BH₃⁷⁺ as a regular tetrahedron: a lower bound from the local energy, built term by term

An electron moves around these fixed nuclei, with positions (x, y, z) in bohr:
  1: charge 5 at (0.009, 0, 0.007)
  2: charge 1 at (−0.291, 0.3, −0.417)
  3: charge 1 at (−0.291, −0.3, −0.417)
  4: charge 1 at (−0.591, 0, 0.007)
E is the ground-state energy. In atomic units, without the constant repulsion between the nuclei, H = −∇²/2 + V, where V is the sum over the nuclei of −(charge)/(distance from the nucleus). Write Δ for ∇².
A variational calculation with many Gaussians gives E ≈ −17.596 (computed). The task is to prove a lower bound without a basis set.

Terms that are alike share a coefficient, and are written as sums:
  Σ is over all the nuclei
  Σ_A is over nucleus 1
  Σ_B is over nuclei 2, 3 and 4
  Σ_K is over the pairs (1, 2), (1, 3) and (1, 4), 0.60 apart
  Σ_L is over the pairs (2, 3), (2, 4) and (3, 4), 0.60 apart
  Σ_T is over the triples (1, 2, 3), (1, 2, 4) and (1, 3, 4)
  Σ_U is over the triple (2, 3, 4)
Inside a sum, a, b and d are the electron's distances from the first, second and third nucleus. So |∇a| = 1 and Δa = 2/a, and c = ∇a·∇b is the cosine of the angle between the directions to the two nuclei. Also r² = x² + y² + z².

The local energy of φ = exp(−S) is
  W = Hφ/φ = V + ΔS/2 − |∇S|²/2.
For any state ψ, integration by parts gives ⟨ψ|H − W|ψ⟩ = ∫|∇ψ − ψ∇φ/φ|²/2 ≥ 0, so E ≥ inf W (Barta's inequality). Here S must be finite inside the region. It may have cusps, but no kink across a surface, which would add a delta function to W. W is concave in the coefficients of S, so optimizing them is a convex problem with one constraint for each configuration, and only a few constraints are active. Adding a multiple of f to S changes W at the rate Δf/2 − ∇S·∇f. It can raise the best bound by at most its coefficient times the sum of these rates, weighted by the active constraints' Lagrange multipliers. Limits are for ε → 0⁺. Where W diverges, the constraint is that its leading coefficient is not negative, and the rates are those of that coefficient. The rates use the printed coefficients. Multipliers and optimized values are only computed. The multipliers add up to 1, apart from those where W diverges, and negligible ones are left out. “Proved” means that W ≥ the bound was verified for all configurations by interval arithmetic on boxes, with 1/r as a coordinate far away, and with each pole bounded through its coefficient. Proved bounds are rounded down, and the gaps and their percentages come from the bounds and E as printed.

Start with S = α Σ_A(a) + β Σ_B(a), a product of orbitals on all the nuclei. W's poles at the nuclei must not be negative, so α ≥ 5 and β ≥ 1. But far away all the ∇a are parallel, so |∇S|² tends to at least 64, and the best bound is only −32. S needs each cusp only near its own nucleus.

Each new term comes from a scan of simple ones, with additive constants sized from the variational calculation. Every candidate in turn is added, with all the coefficients roughly optimized, and one is picked by how close its bound comes to the computed E, with a penalty for a long formula. The other candidates shown are sampled afterwards, favouring those that gain, but leaving out any that beat it or nearly tie. Pairs of the candidates shown are tried too, though some may be skipped. A pair is kept only if it looks clearly better than those tried that include the term picked and have no tiny coefficient. The search also tries dropping a term that it added earlier. These tries are reported only when they are adopted.

Round 1. About 140 candidates are tried for a term γf, including these:
  f = ln(Σ(exp(−4a))), for which, with m for the sum, ∇m = Σ((−4 exp(−4a))∇a), Δm = Σ((16 − 8/a) exp(−4a)) and Δf = Δm/m − |∇m|²/m².
  f = Σ_K(1/(a² + b²)), Δf = Σ_K(−12/(a² + b²)² + 8a²/(a² + b²)³ + 8b²/(a² + b²)³ + 16abc/(a² + b²)³).
  f = Σ_K(ab/(a + b)), Δf = Σ_K(2a/(b(a + b)) + 2b/(a(a + b)) + 2c/(a + b) − 2a(2 + c)/(a + b)² − 2b(2 + c)/(a + b)² + 4ab(1 + c)/(a + b)³).
  f = ln(10 Σ_A(exp(−2.5a)) + Σ_B(exp(−2.5a))).
With all the coefficients optimized again:
  f | best γ | bound
  ln(Σ(exp(−4a))) | −0.40 | −18.52
  Σ_K(1/(a² + b²)) | no gain (meaning under about 1% of what is left to gain)
  Σ_K(ab/(a + b)) | 0.96 | −19.54
  ln(10 Σ_A(exp(−2.5a)) + Σ_B(exp(−2.5a))) | −1.5 | −17.84
Keep ln(10 Σ_A(exp(−2.5a)) + Σ_B(exp(−2.5a))), so that S = α Σ_A(a) + β Σ_B(a) + γ ln(10 Σ_A(exp(−2.5a)) + Σ_B(exp(−2.5a))).
With γ = −1.5, β = 0.044 and α = 1.55, E ≥ −17.86 is proved, which leaves a gap of 0.26 to the computed E.
At the optimum, the active constraints are:
  (1) (0.08, 0, −0.24), 0.26 from nucleus 1: multiplier 0.49
  (2) (0.115, 0, 0.081), 0.13 from nucleus 1: multiplier 0.33
  (3) (−0.32, 0, −0.22), 0.35 from nucleus 4: multiplier 0.18

Round 2. About 140 candidates are tried for a term δf, including these:
  f = ln(0.02 + r²), Δf = 6/(0.02 + r²) − 4r²/(0.02 + r²)².
  f = ln(Σ(exp(−5a))), for which, with m for the sum, ∇m = Σ((−5 exp(−5a))∇a), Δm = Σ((25 − 10/a) exp(−5a)) and Δf = Δm/m − |∇m|²/m².
  f = ln(Σ(1/(1 + a))), for which, with m for the sum, ∇m = Σ((−1/(1 + a)²)∇a), Δm = Σ(2/(1 + a)³ − 2/(a(1 + a)²)) and Δf = Δm/m − |∇m|²/m².
  f = Σ_A(ln(0.2 + a²)), Δf = Σ_A(6/(0.2 + a²) − 4a²/(0.2 + a²)²).
  f = Σ_L(ab/(a + b)), Δf = Σ_L(2a/(b(a + b)) + 2b/(a(a + b)) + 2c/(a + b) − 2a(2 + c)/(a + b)² − 2b(2 + c)/(a + b)² + 4ab(1 + c)/(a + b)³).
  f = Σ_K(ln(a + b)), Δf = Σ_K(2/(a(a + b)) + 2/(b(a + b)) − 2(1 + c)/(a + b)²).
With all the coefficients optimized again:
  f | rates at (1), (2), (3) | weighted sum | best δ | bound
  ln(0.02 + r²) | −12, 12, −11 | −3.9 | −0.016 | −17.806
  ln(Σ(exp(−5a))) | 6.6, −7.3, −0.87 | 0.67 | 0.025 | −17.838
  ln(Σ(1/(1 + a))) | 0.11, 0.87, −1.3 | 0.11 | 0.73 | −17.778
  Σ_A(ln(0.2 + a²)) | −0.0064, 6.7, −3.2 | 1.6 | 0.031 | −17.815
  Σ_L(ab/(a + b)) | 1.3, −5.3, 2.8 | −0.61 | −0.019 | −17.835
  Σ_K(ln(a + b)) | −4.3, −11, 4.9 | −4.9 | −0.038 | −17.686
Keep Σ_K(ln(a + b)), so that S = α Σ_A(a) + β Σ_B(a) + γ ln(10 Σ_A(exp(−2.5a)) + Σ_B(exp(−2.5a))) + δ Σ_K(ln(a + b)).
With δ = −0.039, γ = −1.48, β = 0.1014 and α = 1.73, E ≥ −17.691 is proved, which leaves a gap of 0.095.
At the optimum, the active constraints are:
  (1) (0.183, 0, 0.129), 0.21 from nucleus 1: multiplier 0.58
  (2) (−0.19, 0, −0.13), 0.24 from nucleus 1: multiplier 0.42
  (3) (0.009 + ε, 0, 0.007), on nucleus 1: εW → α − 2.34γ + 5δ − 5 (to three digits), multiplier 0.65

Round 3. About 140 candidates are tried for a term ηf, including these:
  f = ln(Σ(exp(−6a))), for which, with m for the sum, ∇m = Σ((−6 exp(−6a))∇a), Δm = Σ((36 − 12/a) exp(−6a)) and Δf = Δm/m − |∇m|²/m².
  f = ln(30 Σ_A(exp(−5a)) + Σ_B(exp(−5a))).
  f = Σ_T(1/(a + b + d)).
  f = Σ_L(ab/(a + b)).
  f = ln(2 Σ_A(exp(−5a)) + Σ_B(exp(−5a))).
  f = Σ_L(1/(a² + b²)), Δf = Σ_L(−12/(a² + b²)² + 8a²/(a² + b²)³ + 8b²/(a² + b²)³ + 16abc/(a² + b²)³).
One more from the sample is left out, because its weighted sum of rates is unreliable.
With all the coefficients optimized again:
  f | rates at (1), (2), (3) | weighted sum | best η | bound
  ln(Σ(exp(−6a))) | 6.4, 3.1, −5.5 | 1.4 | 0.025 | −17.662
  ln(30 Σ_A(exp(−5a)) + Σ_B(exp(−5a))) | 3.8, 1.1, −5.0 | −0.58 | no gain
  Σ_T(1/(a + b + d)) | 12, −22, −2.1 | −3.6 | −0.0044 | −17.670
  Σ_L(ab/(a + b)) | −5.7, 5.5, 0 | −1.0 | −0.028 | −17.665
  ln(2 Σ_A(exp(−5a)) + Σ_B(exp(−5a))) | 5.1, 1.7, −4.7 | 0.62 | 0.055 | −17.650
  Σ_L(1/(a² + b²)) | 32, −140, 0 | −40 | −0.00048 | −17.672
Keep ln(2 Σ_A(exp(−5a)) + Σ_B(exp(−5a))), so that S = α Σ_A(a) + β Σ_B(a) + γ ln(10 Σ_A(exp(−2.5a)) + Σ_B(exp(−2.5a))) + δ Σ_K(ln(a + b)) + η ln(2 Σ_A(exp(−5a)) + Σ_B(exp(−5a))).
With η = 0.055, δ = −0.038, γ = −1.8, β = 0.0858 and α = 1.229, E ≥ −17.654 is proved, which leaves a gap of 0.058.
At the optimum, the active constraints are:
  (1) (0.18, 0, 0.12), 0.20 from nucleus 1: multiplier 0.53
  (2) (−0.13, 0, −0.09), 0.17 from nucleus 1: multiplier 0.36
  (3) (−0.34, 0.4, −0.53), 0.16 from nucleus 2: multiplier 0.06
  (4) (−0.17, 0.26, −0.3), 0.17 from nucleus 2: multiplier 0.05

Round 4. About 120 candidates are tried for a term ζf, including these:
  f = Σ_U(abd/(a + b + d)³).
  f = Σ_A(a²/(1 + a)), Δf = Σ_A(6/(1 + a) − 6a/(1 + a)² + 2a²/(1 + a)³).
  f = Σ_K(1/(a + b)), Δf = Σ_K(−2/(a(a + b)²) − 2/(b(a + b)²) + 4(1 + c)/(a + b)³).
  f = ln(5 Σ_A(exp(−10a)) + Σ_B(exp(−10a))).
  f = Σ_L(ab/(a + b)).
With all the coefficients optimized again:
  f | rates at (1), (2), (3), (4) | weighted sum | best ζ | bound
  Σ_U(abd/(a + b + d)³) | −0.018, −0.13, −0.076, 0.56 | −0.033 | −0.093 | −17.648
  Σ_A(a²/(1 + a)) | 0.40, 1.0, −2.5, −0.61 | 0.39 | 0.029 | −17.643
  Σ_K(1/(a + b)) | 25, −41, 17, −9.7 | −0.98 | −0.014 | −17.637
  ln(5 Σ_A(exp(−10a)) + Σ_B(exp(−10a))) | 5.6, −11, −8.9, −25 | −2.8 | −0.00070 | −17.649
  Σ_L(ab/(a + b)) | −5.65, 6.38, −1.28, 8.87 | −0.33 | −0.016 | −17.645
Keep Σ_K(1/(a + b)), so that S = α Σ_A(a) + β Σ_B(a) + γ ln(10 Σ_A(exp(−2.5a)) + Σ_B(exp(−2.5a))) + δ Σ_K(ln(a + b)) + η ln(2 Σ_A(exp(−5a)) + Σ_B(exp(−5a))) + ζ Σ_K(1/(a + b)).
With ζ = −0.014, η = 0.06, δ = −0.0735, γ = −1.86, β = 0.107 and α = 1.178, E ≥ −17.639 is proved, which leaves a gap of 0.043.
At the optimum, the active constraints are:
  (1) (0.17, 0, −0.02), 0.16 from nucleus 1: multiplier 0.47
  (2) (−0.13, 0, −0.09), 0.17 from nucleus 1: multiplier 0.32
  (3) (−0.34, 0.51, −0.6), 0.28 from nucleus 2: multiplier 0.15
  (4) (−0.07, 0.47, −0.38), 0.28 from nucleus 2: multiplier 0.06

Round 5. About 120 candidates are tried for a term κf, including these:
  f = ln(Σ(1/(0.5 + a)⁴)), for which, with m for the sum, ∇m = Σ((−4/(0.5 + a)⁵)∇a), Δm = Σ(20/(0.5 + a)⁶ − 8/(a(0.5 + a)⁵)) and Δf = Δm/m − |∇m|²/m².
  f = Σ_T(abd/(a + b + d)³).
  f = ln(0.1 Σ_A(exp(−2.5a)) + Σ_B(exp(−2.5a))).
  f = Σ_L(ln(0.2 + ab)), Δf = Σ_L(2a/(b(0.2 + ab)) + 2b/(a(0.2 + ab)) + 2c/(0.2 + ab) − a²/(0.2 + ab)² − b²/(0.2 + ab)² − 2abc/(0.2 + ab)²).
With all the coefficients optimized again:
  f | rates at (1), (2), (3), (4) | weighted sum | best κ | bound
  ln(Σ(1/(0.5 + a)⁴)) | 3.5, 0.77, 13, 3.9 | 4.1 | 0.0030 | −17.630
  Σ_T(abd/(a + b + d)³) | −0.27, −1.2, −0.26, −0.034 | −0.55 | −0.034 | −17.625
  ln(0.1 Σ_A(exp(−2.5a)) + Σ_B(exp(−2.5a))) | 5.8, −10, 6.0, 0.90 | 0.48 | 0.032 | −17.626
  Σ_L(ln(0.2 + ab)) | −17, 31, −20, −6.6 | −1.5 | −0.0044 | −17.633
Keep Σ_T(abd/(a + b + d)³), so that S = α Σ_A(a) + β Σ_B(a) + γ ln(10 Σ_A(exp(−2.5a)) + Σ_B(exp(−2.5a))) + δ Σ_K(ln(a + b)) + η ln(2 Σ_A(exp(−5a)) + Σ_B(exp(−5a))) + ζ Σ_K(1/(a + b)) + κ Σ_T(abd/(a + b + d)³).
With κ = −0.03, ζ = −0.014, η = 0.055, δ = −0.072, γ = −1.84, β = 0.1035 and α = 1.207, E ≥ −17.626 is proved, which leaves a gap of 0.030.
At the optimum, the active constraints are:
  (1) (0.165, 0, −0.157), 0.23 from nucleus 1: multiplier 0.32
  (2) (0.116, 0, −0.149), 0.19 from nucleus 1: multiplier 0.3
  (3) (−0.19, 0, −0.14), 0.25 from nucleus 1: multiplier 0.16
  (4) (−0.36, 0.53, −0.63), 0.32 from nucleus 2: multiplier 0.12
  (5) (−0.04, 0.48, −0.37), 0.31 from nucleus 2: multiplier 0.1
  (6) (0.009 + ε, 0, 0.007), on nucleus 1: εW → α − 2.34γ + 5δ − 4.65η − 8.34ζ + 0.625κ − 5 (to three digits), multiplier 1

Round 6. About 110 candidates are tried for a term νf, including these:
  f = Σ_L(ln(0.2 + ab)).
  f = ln(0.03 Σ_A(exp(−6a)) + Σ_B(exp(−6a))).
  f = ln(0.05 + r²), Δf = 6/(0.05 + r²) − 4r²/(0.05 + r²)².
  f = 1/Σ(a), for which, with m for the sum, ∇m = Σ((1)∇a), Δm = Σ(2/a) and Δf = 2|∇m|²/m³ − Δm/m².
  f = Σ_L(ab/(a + b)).
  f = ln(0.02 + r²).
  f = Σ_L(1/(a² + b²)).
With all the coefficients optimized again:
  f | rates at (1), (2), (3), (4), (5), (6) | weighted sum | best ν | bound
  Σ_L(ln(0.2 + ab)) | −7.0, −1.3, 28, −22, −8.6, 0 | −1.7 | −0.0060 | −17.6196
  ln(0.03 Σ_A(exp(−6a)) + Σ_B(exp(−6a))) | 8.2, 3.6, −15, 14, −2.7, −1.6 | 1.1 | 0.0032 | −17.6229
  ln(0.05 + r²) | −3.6, 3.0, −0.54, −10, −11, 0 | −2.6 | −0.0010 | −17.6233
  1/Σ(a) | 1.63, 0.935, −6.03, 2.07, 1.91, −0.309 | −0.032 | no gain
  Σ_L(ab/(a + b)) | −1.4, −0.083, 5.4, −5.1, −1.4, 0 | −0.36 | −0.021 | −17.6214
  ln(0.02 + r²) | −11, −3.5, −6.3, −10, −13, 0 | −8.1 | −0.00038 | −17.6225
  Σ_L(1/(a² + b²)) | 26.0, 19.8, −144, 39.9, 34.8, 0 | −0.51 | no gain
Keep Σ_L(ln(0.2 + ab)), so that S = α Σ_A(a) + β Σ_B(a) + γ ln(10 Σ_A(exp(−2.5a)) + Σ_B(exp(−2.5a))) + δ Σ_K(ln(a + b)) + η ln(2 Σ_A(exp(−5a)) + Σ_B(exp(−5a))) + ζ Σ_K(1/(a + b)) + κ Σ_T(abd/(a + b + d)³) + ν Σ_L(ln(0.2 + ab)).
With ν = −0.006, κ = −0.04, ζ = −0.016, η = 0.045, δ = −0.075, γ = −1.771, β = 0.119 and α = 1.327, E ≥ −17.622 is proved, which leaves a gap of 0.026.

In all, S = 1.327 Σ_A(a) + 0.119 Σ_B(a) − 1.771 ln(10 Σ_A(exp(−2.5a)) + Σ_B(exp(−2.5a))) − 0.075 Σ_K(ln(a + b)) + 0.045 ln(2 Σ_A(exp(−5a)) + Σ_B(exp(−5a))) − 0.016 Σ_K(1/(a + b)) − 0.04 Σ_T(abd/(a + b + d)³) − 0.006 Σ_L(ln(0.2 + ab))
gives E ≥ −17.622. The gap is 0.15% of the binding energy, −E.